Quantum Max Cut on a graph with 6 vertices and 7 edges, with weights

On 6 qubits, hᵢⱼ = (1 − SWAPᵢⱼ)/2 projects on a singlet. Bound the top eigenvalue λ of Σ w hᵢⱼ over the 7 edges:
w = 3 on 1–2
w = 2 on 2–4, 2–5, 3–4
w = 1 on 2–3, 4–5, 5–6

Bounds are rounded outwards (lower ones down, upper ones up). Percentages come from the printed bounds, and the share of λ that the matching achieves is rounded down.

Any state's score bounds λ from below. A maximum cut, {1,4,5} | {2,3,6}, misses 2–3, 4–5, and scores 10/2 as a product state. Singlets on the matching 1–2, 3–4, 5–6 leave 1/4 on the other edges, and score 6 + 6/4 = 7.5.

From above, a star of d edges has Σh ≤ (d+1)/2, so the positive parts of 2⟨h⟩ − 1 form a fractional matching. Its dual, yᵢ + yⱼ ≥ w with y = 2 on {1,4} and 1 on {2,5} (0 elsewhere), gives λ ≤ (12 + 6)/2 = 9.

Squares of Hermitian operators are nonnegative, and expand by h² = h and {hᵢⱼ, hᵢₖ} = (hᵢⱼ + hᵢₖ − hⱼₖ)/2.
  (7 − 6h₁₂ − h₂₄ − 2h₂₅)² = 49 − 39h₁₂ − 9h₂₄ − 17h₂₅ − 3h₁₄ − 6h₁₅ − h₄₅, weight 3
  (10 − 8h₁₂ − h₂₄ − 3h₂₅)² = 100 − 80h₁₂ − 13.5h₂₄ − 37.5h₂₅ − 4h₁₄ − 12h₁₅ − 1.5h₄₅, weight 2
  (7 − 2(h₂₄ + h₄₅) − 6h₃₄)² = 49 − 16(h₂₄ + h₄₅) − 36h₃₄ − 6(h₂₃ + h₃₅) − 2h₂₅, weight 3
  (8 − 3h₂₅ − 2h₄₅ − 6h₅₆)² = 64 − 27h₂₅ − 19h₄₅ − 45h₅₆ − 3h₂₄ − 9h₂₆ − 6h₄₆, weight 2
  (3 − 2(h₂₃ + h₂₄ + h₃₄))² = 9 − 6(h₂₃ + h₂₄ + h₃₄), weight 13
The weighted sum is ≥ 0, with constant 3×49 + 2×100 + 3×49 + 2×64 + 13×9 = 739. Dropping non-edges, each coefficient of −h should reach 93w:
  1–2: 3×39 + 2×80 = 277, short by 2
  2–3: 3×6 + 13×6 = 96
  2–4: 3×9 + 2×13.5 + 3×16 + 2×3 + 13×6 = 186
  2–5: 3×17 + 2×37.5 + 3×2 + 2×27 = 186
  3–4: 3×36 + 13×6 = 186
  4–5: 3×1 + 2×1.5 + 3×16 + 2×19 = 92, short by 1
  5–6: 2×45 = 90, short by 3
Since h ≤ 1, λ ≤ (739 + 6)/93 < 8.0108.

Diagonalization certifies 7.80169 ≤ λ ≤ 7.80170. Measured from the lower end, the stars are 15% off and these squares 2.7%. At level k of a hierarchy, a semidefinite program finds the best sum of squares of degree-k polynomials in Paulis or swaps:
  Pauli level 1 (15 moments): λ ≤ 9.3751, 20% off
  swap level 1 (60 moments): λ ≤ 7.80199, 0.0038% off
  Pauli level 2 (60 moments): λ ≤ 7.80170, <0.001% off
  swap level 2 (75 moments, 0.2 s): λ ≤ 7.80170, <0.001% off

Total spin 3 scores 0. For each lower total spin S, the top eigenvalue, and its bound from swap level 1 with ⟨hS²⟩ = S(S+1)⟨h⟩ imposed:
  S = 2, irrep [5,1], dimension 6 − 1 = 5: 5.204; bound 5.205
  S = 1, irrep [4,2], dimension 15 − 6 = 9: 6.954; bound 7.002
  S = 0, irrep [3,3], dimension 20 − 15 = 5: 7.802; bound 7.802
Only S = 0 has a bound reaching λ.

By the printed squares alone, the matching achieves 7.5/8.0108 ≥ 93.6% of λ.